Casimir bounds for Cu₈Fe₄ as a cubane inside an eight-membered ring

Sites 1…5, 7, 9, 11 are Cu²⁺ (s = 1/2); sites 6, 8, 10, 12 are Fe³⁺ (s = 5/2). H = Σ J Sᵢ·Sⱼ over 26 bonds (model values, cm⁻¹):
J = 60 on 1–6, 1–12, 2–6, 2–8, 3–8, 3–10, 4–10, 4–12, 5–6, 5–12, 6–7, 7–8, 8–9, 9–10, 10–11, 11–12
J = 40 on 1–2, 1–3, 1–4, 2–3, 2–4, 3–4
J = 20 on 1–5, 2–7, 3–9, 4–11
Bound E₀, the lowest of its 331,776 energies, by splitting H into solvable pieces.

Bounds are rounded outwards (lower ones down, upper ones up). Gaps, the slack and its shares come from the printed numbers.

If H is a sum of pieces, E₀ is at least the sum of their lowest eigenvalues. S(A) sums the spins on the sites A, so S(A)² = Σ s(s+1) + 2Σ Sᵢ·Sⱼ. Two such spins of sizes a and b, coupled to c (written a ⊗ b → c), have S(A)·S(B) = [c(c+1) − a(a+1) − b(b+1)]/2. Images are under the 8 symmetries generated by (2 4)(6 12)(7 11)(8 10) and (1 2)(3 4)(5 7)(8 12)(9 11).

Minimizing each bond, E₀ ≥ −6×40×(1/2)×(1/2 + 1) − 4×20×(1/2)×(1/2 + 1) − 16×60×(1/2)×(5/2 + 1) = −1920. That would need S₁·S(2…6,12) = −4×0.75 − 2×1.75 = −6.5, below its minimum −4.

A star is a site with some of its neighbours. A linear program shares the couplings among stars:
  20 S₁·S(2…6,12) ≥ −20×(1/2)×(7 + 1) = −80; likewise S₂·S(1,3,4,6,7,8), S₃·S(1,2,4,8,9,10) and S₄·S(1,2,3,10,11,12)
  40 S₁·S(6,12) ≥ −40×(1/2)×(5 + 1) = −120; likewise S₂·S(6,8), S₃·S(8,10) and S₄·S(10,12)
  60 S₅·S(6,12) ≥ −60×(1/2)×(5 + 1) = −180; likewise S₇·S(6,8), S₉·S(8,10) and S₁₁·S(10,12)
Pairs in several pieces get their full J: 2×20 = 40 on 1–2, 1–3; 40 + 20 = 60 on 1–6 (and pairs equivalent by symmetry). So E₀ ≥ −4×80 − 4×120 − 4×180 = −1520. Triangles and tetrahedra such as S(1,2,3,4)² gain nothing. Bicliques such as S(1,2)·S(3,4,6) gain nothing.

S(A)², S(B)² and S(A)·S(B) commute, so mixed pieces are solvable too, bonded or not:
  20 S₁·S(2,4,6,12) + S(2,4,6,12)² is least at 1/2 ⊗ 5 → 9/2: 20×(−3) + 30 = −30 [4 images]
  22 S₁·S(3,6,12) + S(3,6,12)² is least at 1/2 ⊗ 11/2 → 5: 22×(−3.25) + 35.75 = −35.75 [4 images]
  12.6 S(1,5)·S(6,12) + 10 S(1,5)² is least at 1 ⊗ 5 → 4: 12.6×(−6) + 10×2 = −55.6 [4 images]
  −4 S(1,6)·S(3,8) + 1.7 S(1,6)² + 1.7 S(3,8)² is least at 2 ⊗ 2 → 4: −4×4 + 1.7×6 + 1.7×6 = 4.4 [4 images]
  47.4 S₅·S(6,12) ≥ −47.4×(1/2)×(5 + 1) = −142.2; likewise S₇·S(6,8), S₉·S(8,10) and S₁₁·S(10,12)
Pairs in several pieces get their full J: 2×20 = 40 on 1–2; 2×22 + 2×2 − 2×4 = 40 on 1–3; 22 + 20 + 12.6 + 3.4 + 2 = 60 on 1–6; 2×2 − 4 = 0 on 1–8, 6–8; 47.4 + 12.6 = 60 on 5–6 (and pairs equivalent by symmetry). Subtract the squares' s(s+1) terms, 105.6×0.75 + 29.6×8.75 = 338.2. So E₀ ≥ −4×30 − 4×35.75 − 4×55.6 + 4×4.4 − 4×142.2 − 338.2 = −1374.8.

Any state's mean energy bounds E₀ from above. A collinear state with 6, 8, 10, 12 down frustrates 1–2, 1–3, 1–4, 1–5, 2–3, 2–4, 2–7, 3–4, 3–9, 4–11 and gives −16×75 + 4×5 + 6×10 = −1120. In a coupled state Sᵢ acts as gᵢS(A) (projection theorem), with g = 1 at first. Joining A to B adds the energy K times the product S(A)·S(B), where K = Σ J gᵢgⱼ over the bonds between them:
  Align S(1,3,5,9) to 2: g = 1/4, inner bonds 40×0.25 + 2×20×0.25 = 20.
  Align S(2,7) to 1: g = 1/2, inner bonds 20×0.25 = 5.
  Align S(4,11) to 1: g = 1/2, inner bonds 20×0.25 = 5.
  Align S(6,8) to 5: g = 1/2.
  Align S(10,12) to 5: g = 1/2.
  S(2,7) with S(6,8), 1 ⊗ 5 → 4: product (20 − 2 − 30)/2 = −6, K = 4×60×(1/2)×(1/2) = 60, energy −360; g scales by (2 − 6)/20 = −1/5 and 6/5.
  S(4,11) with S(10,12), 1 ⊗ 5 → 4: product (20 − 2 − 30)/2 = −6, K = 4×60×(1/2)×(1/2) = 60, energy −360; g scales by (2 − 6)/20 = −1/5 and 6/5.
  S(2,6,7,8) with S(4,10,11,12), 4 ⊗ 4 → 8: product (72 − 20 − 20)/2 = 16, K = 40×(−1/10)×(−1/10) = 0.4, energy 6.4; g scales by 1/2 and 1/2.
  S(1,3,5,9) with S(2,4,6,7,8,10,11,12), 2 ⊗ 8 → 6: product (42 − 6 − 72)/2 = −18, K = 4×40×(−1/20)×(1/4) + 8×60×(1/4)×(3/10) = 34, energy −612.
So E₀ ≤ 20 + 2×5 − 2×360 + 6.4 − 612 = −1295.6, with S = 6.

method | certified E₀ | relative gap to −1352.5
26 bonds | ≥ −1920.0 | 42%
+ 288 stars | ≥ −1520.0 | 12%
+ 17 triangles and tetrahedra | ≥ −1520.0 | 12%
+ 27 bicliques | ≥ −1520.0 | 12%
20 pieces as above | ≥ −1374.8 | 1.6%
SDP, ⟨O†O⟩ ≥ 0 for O linear in the spins (13 moments, <0.1 s) | ≥ −2219.3 | 64%
SDP, O quadratic (257 moments, 0.2 s) | ≥ −1355.6 | 0.23%
collinear | ≤ −1120.0 | 17%
coupled | ≤ −1295.6 | 4.2%
matrix-product state (80 multiplets kept, S = 6, 1 s) | ≤ −1352.5 | 0

Uncertified ⟨Sᵢ·Sⱼ⟩, averaged over images, in the matrix-product state (coupled state in brackets): 0.20 (0.23) on 1–2, 0.16 (0.21) on 1–3, 0.25 (0.25) on 1–5, −1.48 (−1.43) on 1–6, −1.47 (−1.43) on 5–6. The last split's slack, −1352.5 + 1374.8 = 22.3, divides among its pieces by how far their means in that state (from unrounded correlations) exceed their minima:
piece | mean | minimum | share with images
47.4 S₅·S(6,12) | −139.8 | −142.2 | 43%
−4 S(1,6)·S(3,8) + 1.7 S(1,6)² + 1.7 S(3,8)² | 5.87 | 4.4 | 26%
12.6 S(1,5)·S(6,12) + 10 S(1,5)² | −54.42 | −55.6 | 21%
22 S₁·S(3,6,12) + S(3,6,12)² | −35.46 | −35.75 | 5%
20 S₁·S(2,4,6,12) + S(2,4,6,12)² | −29.78 | −30 | 4%
Rounding makes the shares total 99%.